Gap of a valence-bond solid of spin 5/2

An infinite chain repeats the sites A, B, of spins 5/2, 5/2. H = Σhᵢ has P(4) + 2P(5) on AB and P(3) + 2P(4) + 3P(5) on BA, where P(J) projects two neighbours on total spin J. Bound the bulk gap Δ.

All bounds are rounded outwards (lower ones down, upper ones up). The percentage width comes from the printed bounds, as does the percentage after “at least”, which is rounded down.

The ground state Ω has n = 2, 3 spin-½ singlets on AB, BA, which caps J at 3, 2, and is unique by the AKLT argument. With x = Sᵢ·Sᵢ₊₁:
AB: J = 0, 1, 2, 3, 4, 5 has x = −35/4, −31/4, −23/4, −11/4, 5/4, 25/4
BA: J = 0, 1, 2, 3, 4, 5 has x = −35/4, −31/4, −23/4, −11/4, 5/4, 25/4, so h = (4x + 35)(4x + 31)(4x + 23)(8x² − 78x + 229)/2903040

Upper bounds. The single mode ΣuᵢSᵢᶻΩ is orthogonal to Ω. Sᵢᶻ raises a bond's total spin J by at most 1, so the bond costs K|uᵢ − uᵢ₊₁|², with K the product of the top J's probability, the mean squared matrix element and the first penalty. Correlations are ⟨SᵢᶻSⱼᶻ⟩ = (Sᵢ+1)(Sⱼ+1)/3 times −n/(n+2) for each bond between.
bond | J: probability | squared element | K | −n/(n+2)
AB | 0: 1/8, 1: 63/200, 2: 7/20, 3: 21/100 | 3 → 4: 20/21 | 1/5 | −1/2
BA | 0: 2/9, 1: 7/15, 2: 14/45 | 2 → 3: 27/20 | 21/50 | −3/5
For uᵢ = (−1)ⁱ a cell has energy 62/25 and squared norm 77/3, so Δ ≤ 186/1925. Optimizing a plane wave that alters Ω's matrix-product tensors on 1, 2, 3 sites (17, 98, 486 parameters, 2 s) gives Δ ≤ 0.0927, 0.0667, 0.0644 at a phase per cell of 0. On 2 sites, waves with Sᶻ = 0, 1, 2 give 0.0667, 0.0667, 0.184.

On three sites the penalized spins of the two bonds overlap by 6j symbols. The lowest sectors of h₁ + h₂ with several states in which both bonds can be penalized:
sites | total spin | bond spins | overlaps | least nonzero level
ABA | 3/2 | 4 × 3,4 | [[√21/14,1/14]] | 196E³ − 784E² + 957E − 348 = 0, E = 0.6688
ABA | 5/2 | 4,5 × 3,4,5 | [[19√7/84,1/4,√11/84], [5√77/252,√11/84,1/252]] | 0.3417
ABA | 7/2 | 4,5 × 3,4,5 | [[√77/14,1/2,1/7], [√77/21,1/7,1/42]] | 0.09678
ABA | 9/2 | 4,5 × 3,4,5 | [[√35/28,19/28,√91/28], [√65/12,√91/28,1/12]] | 3528E⁴ − 31752E³ + 99763E² − 125301E + 48972 = 0, E = 0.7037
ABA | 11/2 | 4,5 × 3,4,5 | [[−√13/6,1/2,√14/6], [√182/18,√14/6,2/9]] | (18E − 55)(18E² − 107E + 141) = 0, E = 1.972
ABA | 13/2 | 4,5 × 4,5 | [[−1/2,√3/2], [√3/2,1/2]] | 7/2
BAB has the same least levels as ABA.
Over all sectors, listed or not, the nonzero levels are at least 0.0967 on ABA and BAB. As H² ≥ Σ(hᵢ + hᵢ₊₁)² − Σhᵢ², and h² is at most its largest weight times h, H² ≥ γH holds with γ, set by BA, equal to 0.0967 + 0.0967 − 3, which is not positive.

Lower bounds. Let εₘ be the least nonzero level of m consecutive terms with open ends. Terms more than 1 apart commute, so their products are ≥ 0, and ‖h‖ ≤ 3. Squaring the block and adding its translates, as Knabe did, then gives Δ ≥ (mεₘ − 3)/(m − 1), which no length below makes positive. More flexibly, a semidefinite program makes Σᵢⱼhᵢhⱼ/(m − |i − j|) − γΣhᵢ/m + Y⊗1 − 1⊗Y ≥ 0 on the block, where Y acts on the excited states of m − 1 terms, within each total spin. Over all translates Y cancels and only distant products are missing, so H² ≥ γH and Δ ≥ γ.
m | largest matrix | εₘ ≥ | its total spin and sites | unknowns in Y | γ | seconds
2 | 6 | 0.0967 | 7/2, ABA | 5 | fails (≈ −1.0) | 0.06
3 | 24 | 0.0883 | 2, ABAB | 114 | fails (≈ −0.083) | 0.6
4 | 120 | 0.0812 | 7/2, ABABA | 2704 | 0.0532 | 9

What mattered at m = 4. Each version of that inequality is limited by a worst block state (uncertified), whose products at distance 0, 1, … add up to about the best γ, in units of its energy. With Y = 0 it has 17, 33, 33, 17% of its energy on successive terms (averaged over degenerate states), whereas Y forces equal shares, on average over where the block starts.
version | % of its energy in the leading parts of h | products by distance | γ
Y = 0 | AB(4): 47, BA(3): 42, BA(4): 7, AB(5): 4, the rest: <1 | 1.114, −1.494, 0.196, 0.003 | none
no products beyond distance 1 | AB(4): 43, BA(3): 38, BA(4): 11, AB(5): 8, the rest: <1 | 1.196, −1.533 | none
full | AB(4): 48, BA(3): 43, BA(4): 5, AB(5): 4, the rest: <1 | 1.0905, −1.2390, 0.1978, 0.0039 | 0.0532

So 0.0532 ≤ Δ ≤ 0.0644, a width of 17% of the upper bound. The bound from the best explicit u above is too high by at least 50%.